Jaynes–Cummings–Hubbard model on the triangular tube at filling 1/2

Each site of the infinite triangular tube (three legs, joined by a triangle of rungs at every step) holds any number of photons a, and one two-level atom with lowering operator σ, so that n = a†a + σ†σ counts excitations. A site has 2 leg bonds and 2 rung bonds.
H = −Σ_leg K_ij − Σ_rung K_ij + Σ u_i, with K_ij = a_i†a_j + h.c. and u = −30(a†σ + σ†a).
Bound e, the lowest energy per site at mean density ⟨n⟩ = 1/2.

Bounds and percentage ranges are rounded outwards (lower ends down, upper ends up), and the tail's coefficients down. Gaps and other percentages come from the printed numbers.

Anderson's bound writes H as a sum of overlapping cluster Hamiltonians h, each at least its lowest level. A chemical potential handles the density: replacing u by v = u + 30n shifts e by 15. Each h conserves N = Σ n, so small N can be diagonalized (levels at or near the minimum are rounded down, to certified floors). For the tail of large N, h is bounded by a sum of one-site floors, since ±K_ij ≤ n_i + n_j, and a tangent to the lower polariton, −30√n, gives u ≥ −67/4 − (900/67)n.
A leg bond has h = −K₁₂ + ¼(v₁ + v₂). On |σ, σ⟩, |a, σ⟩, |a, a⟩, |aσ, 0⟩, |a², 0⟩ (symmetrized) it is [15, −(15/2)√2, 0, 0, 0; −(15/2)√2, 15, −(15/2)√2, −1, 0; 0, −(15/2)√2, 15, 0, −2; 0, −1, 0, 15, −(15/2)√2; 0, 0, −2, −(15/2)√2, 15]. For N = 0…2 the lowest levels are 0, −0.5167, −0.316. For whole n the floor is (421/134)n − 4.1875 ≥ 3n − 4.1875 on each end, so h ≥ 3N − 8.375, which is at least 0.625 from N = 3 on.
A rung bond has the same h as a leg bond.
So e ≥ −15 − 0.5167 − 0.5167 ≥ −16.034.

For the star of bonds around a site, let h be 0.5u + 15.3n at the centre, plus the mean of 0.25u + 7.6n − K over its 2 leg neighbours, plus the mean of 0.25u + 7.6n − K over its 2 rung neighbours. For N = 0…6 the lowest levels are 0, −0.358, −0.48, −0.482, −0.359, 0.071, 1.872, and none is below 3.817 from there to N = 10. For whole n the floor is 6.5835n − 8.375 ≥ 1.6n − 8.375 on the centre, (543/335)n − 2.09375 ≥ 1.6n − 2.09375 on each of 2 tips and (543/335)n − 2.09375 ≥ 1.6n − 2.09375 on each of 2 tips, so h ≥ 1.6N − 16.75, which is at least 0.85 from N = 11 on. The stars add up to H with u replaced by u + 30.5n, so e ≥ −15.25 − 0.482 ≥ −15.732.

Trial states bound e from above. The best Gutzwiller product of one-site states that was found has probabilities P(0), P(1), … ≈ 0.506, 0.488, 0.006, <0.001, … with |⟨a⟩| = 0.42 and |⟨σ⟩| = 0.37. From its unrounded amplitudes, on-site energy −14.8866 and hopping −0.7167 give e ≤ −15.603. Products of clusters of 2 sites, holding 1/2 of the leg bonds, give −15.613. Matrix-product states of bond dimension 2, 4, 8 and 12 give −15.647, −15.657, −15.660 and −15.662.

In the table, a cluster's bonds first have equal weights within a class, each with its share of its ends. Then each u, n and bond gets its own weight. The chemical potential is optimized for every entry. Sectors up to the listed N (lower for a row's smaller clusters) are certified one by one, on symmetric states, which hold the lowest level by Perron–Frobenius. A star's rim is the bonds among its tips. Gaps from the reweighted bounds to −15.662 are relative to T = 0.770, the size of the hopping energy in the matrix-product state.
clusters | sites | N ≤ | states in the largest sector | e ≥ (equal) | e ≥ (reweighted) | gap | seconds
bonds | 2, 2 | 18 | 37 | −16.034 | −16.034 | 48% | 0.2
pairs of adjacent bonds of one class | 3, 3 | 5 | 56 | −15.807 | −15.807 | 19% | 0.5
triangles + leg bonds | 3, 2 | 5 | 22 | −15.909 | −15.904 | 31% | 0.1
4-rings | 4 | 6 | 161 | −15.803 | −15.803 | 18% | 0.2
stars | 5 | 9 | 2850 | −15.731 | −15.731 | 9.0% | 1
stars with their rims | 5 | 9 | 2850 | −15.739 | −15.730 | 8.8% | 0.8
sections 2 sites long | 6 | 9 | 3084 | −15.742 | −15.742 | 10% | 0.4

Once averaged over the lattice's symmetries, a state has the same ⟨n⟩, ⟨u⟩ and ⟨K⟩ throughout each class, and reweighting exploits that. The optimum of the equally weighted stars with their rims has these uncertified averages:
part | averages | its best share of the class's u or K
α: 1 site of degree 4 | ⟨n⟩ = 0.50, ⟨u⟩ = −15.01 | 0.48
β: 2 sites of degree 1 | ⟨n⟩ = 0.50, ⟨u⟩ = −14.76 | 0.25
γ: 2 sites of degree 2 | ⟨n⟩ = 0.50, ⟨u⟩ = −14.86 | 0.27
2 leg bonds α–β | ⟨K⟩ = 0.43 | 1.00
2 rung bonds α–γ | ⟨K⟩ = 0.39 | 0.92
1 rung bond γ–γ | ⟨K⟩ = 0.46 | 0.08
After reweighting, ⟨u⟩ = −14.89 on sites, ⟨K⟩ = 0.42 on leg bonds and ⟨K⟩ = 0.42 on rung bonds. Leaving the weights of n, of u or of the bonds unoptimized gives −15.732, −15.732 or −15.739. With all weights free, also making equivalent sites agree on every P(n) up to n = 4 adds nothing visible. Thus −15.730 ≤ e ≤ −15.662, and the Gutzwiller bound is too high by 7.6% to 17% of T.

With the hopping scaled by s, using reweighted stars with their rims:
s | e ≥ | Gutzwiller e ≤
1/4 | −15.161 | −15.130
1/2 | −15.337 | −15.274
3/4 | −15.527 | −15.431
5/4 | −15.946 | −15.790
3/2 | −16.174 | −15.992
2 | −16.661 | −16.439
As e is concave in s, the true hopping energy at s = 1 is at least (−16.661 + 15.662)/1 = −0.999 and at most (−15.662 + 15.161)/0.75 = −0.668.